A moment hierarchy for spins 1 and 3/2 on a 2×8 grid

Sites 1, 2, 3, 6…11, 14, 15, 16 have spin s = 3/2; sites 4, 5, 12, 13 have spin s = 1. H = Σ J Sᵢ·Sⱼ over 22 bonds:
J = 3 on 4–5, 4–12, 5–13, 12–13
J = 1 on 1–2, 1–9, 2–3, 2–10, 3–11, 6–7, 6–14, 7–8, 7–15, 8–16, 9–10, 10–11, 14–15, 15–16
J = −1 on 3–4, 5–6, 11–12, 13–14
It has 1.4×10⁹ states and 4 site symmetries. Enclose its ground-state energy E₀.

Bounds are rounded outwards (lower ones down, upper ones up). Gaps and percentages come from the printed bounds.

Luttinger–Tisza. As a matrix, J + diag(μ) ⪰ 0 for μ = 2 on {1,8,9,16}, 3 on {2,7,10,15}, 2.73 on {3,6,11,14} and 7.37 on {4,5,12,13}. Then H + ½Σ μSᵢ² is a sum of squares, and E₀ ≥ −½Σ μ s(s+1) = −½(4×2×3.75 + 4×3×3.75 + 4×2.73×3.75 + 4×7.37×2) ≥ −87.455. With s² instead, unentangled states have ⟨H⟩ ≥ −49.525.

Or split H into solvable pieces and their symmetry images, and add up the minima. S(A) sums the spins on the sites A:
  0.5 S₂·S(1,3,10) ≥ −0.5×(3/2)×(9/2 + 1) = −4.125; likewise S₇·S(6,8,15), S₁₀·S(2,9,11) and S₁₅·S(7,14,16)
  3 S(4,13)·S(5,12) ≥ −3×2×(2 + 1) = −18
  0.5 S₁·S(2,9) ≥ −0.5×(3/2)×(3 + 1) = −3; likewise S₈·S(7,16), S₉·S(1,10) and S₁₆·S(8,15)
  0.5 S₃·S(2,11) ≥ −0.5×(3/2)×(3 + 1) = −3; likewise S₆·S(7,14), S₁₁·S(3,10) and S₁₄·S(6,15)
  −S₃·S₄ ≥ −(3/2)×1 = −1.5; likewise S₅·S₆, S₁₁·S₁₂ and S₁₃·S₁₄
Pairs in several pieces get their full J: 2×0.5 = 1 on 1–2, 1–9, 2–3, 2–10, 3–11 (and pairs equivalent by symmetry). So E₀ ≥ −4×4.125 − 18 − 4×3 − 4×3 − 4×1.5 = −64.5. Luttinger–Tisza's optimum would make 3 S(4,13)·S(5,12) ≈ −24.0, below its minimum.

From above, couple spins of sizes a and b to c (a ⊗ b → c), step by step. In a coupled state Sᵢ acts as gᵢS(A) (projection theorem), with g = 1 at first. Joining A to B adds the energy K times the product S(A)·S(B), where K = Σ J gᵢgⱼ over the bonds between them:
  Align S(1,3,10) to 9/2: g = 1/3.
  Align S(2,9,11) to 9/2: g = 1/3.
  Align S(4,13) to 2: g = 1/2.
  Align S(5,12) to 2: g = 1/2.
  Align S(6,8,15) to 9/2: g = 1/3.
  Align S(7,14,16) to 9/2: g = 1/3.
  S(1,3,10) with S(2,9,11), 9/2 ⊗ 9/2 → 0: product (0 − 24.75 − 24.75)/2 = −24.75, K = 7×1×(1/3)×(1/3) = 7/9, energy −19.25.
  S(6,8,15) with S(7,14,16), 9/2 ⊗ 9/2 → 0: product (0 − 24.75 − 24.75)/2 = −24.75, K = 7×1×(1/3)×(1/3) = 7/9, energy −19.25.
  S(4,13) with S(5,12), 2 ⊗ 2 → 0: product (0 − 6 − 6)/2 = −6, K = 4×3×(1/2)×(1/2) = 3, energy −18.
So E₀ ≤ −2×19.25 − 18 = −56.5, with S = 0.

Matrix-product states of spin 0 keeping 10, 30 and 100 multiplets (2 s) certify E₀ ≤ −60.277, −60.280 and −60.280. From below, minimize ⟨H⟩ over moments that obey ⟨O†O⟩ ≥ 0 for O in a growing span of operators, and two commutator conditions that any ground state meets. Quadratics are Sᵢ·Sⱼ, Sᵢ×Sⱼ and the symmetric traceless tensors SᵢᵃSⱼᵇ (also with i = j). Gaps are relative to the best trial energy, −60.280:
  the identity and the 16 spins, which is Luttinger–Tisza with the best μ (36 moments, <0.1 s): E₀ ≥ −87.455, gap 45%
  + quadratics on the 22 bonds (333 moments, <0.1 s): E₀ ≥ −61.227, gap 1.6%
  + quadratics on 48 pairs within distance 2 (879 moments, 0.6 s): E₀ ≥ −60.715, gap 0.72%
  + quadratics on all 120 pairs (1920 moments, 6 s): E₀ ≥ −60.578, gap 0.49%
  + ⟨[H, Sᵢ·Sⱼ×Sₖ]⟩ = 0 (1920 moments, 6 s): E₀ ≥ −60.544, gap 0.44%
  + ⟨[O†, [H, O]]⟩ ≥ 0 (1920 moments, 20 s): E₀ ≥ −60.496, gap 0.36%
  + Sᵢ(Sⱼ·Sₖ) and Sᵢ·Sⱼ×Sₖ on connected sites (5212 moments, 70 s): E₀ ≥ −60.329, gap 0.081%
So −3.7706 ≤ E₀/16 ≤ −3.7675. Entanglement gains at least −49.525 + 60.28 = 10.755, and the enclosure's width, 0.049, is 0.46% of that.

The quadratics gain 26.877 in reaching −60.578. That bound falls to −62.347 (7% of the gain lost) without Sᵢ·Sⱼ, falls to −72.559 (45% of the gain lost) without Sᵢ×Sⱼ and barely changes without the tensors.

Uncertified mean ⟨Sᵢ·Sⱼ⟩ in the last relaxation (trial state in brackets), for 32 of the 120 pairs:
  distance 1: −2.75 (−2.75) on 4 pairs like 1–2, −3.06 (−3.06) on 2 pairs like 1–9, −2.68 (−2.67) on 4 pairs like 2–3, −2.63 (−2.63) on 2 pairs like 2–10, 1.12 (1.12) on 4 pairs like 3–4, −2.96 (−2.95) on 2 pairs like 3–11, −1.39 (−1.39) on 2 pairs like 4–5
  distance 2: 1.99 (1.99) on 4 pairs like 1–3
  distance 3: 0.89 (0.89) on 4 pairs like 1–4
  distance 4: −0.83 (−0.83) on 4 pairs like 1–5
The pieces' gap of 7.0% arises as the trial state's unrounded correlations give 0.5 S₂·S(1,3,10) ≈ −4.03 against −4.125, 3 S(4,13)·S(5,12) ≈ −16.8 against −18, 0.5 S₁·S(2,9) ≈ −2.90 against −3, 0.5 S₃·S(2,11) ≈ −2.81 against −3 and −S₃·S₄ ≈ −1.12 against −1.5.

With ⟨H⟩ at most the trial energy, quadratics and commutators certify that in any ground state ⟨Sᵢ·Sⱼ⟩, averaged over the 4 pairs like 3–4, is in [0.99, 1.22], out of [−2.5, 1.5]. Likewise S(S+1) ≤ 1.5, so the total spin is 0. As no loop is frustrated, Lieb–Mattis agrees.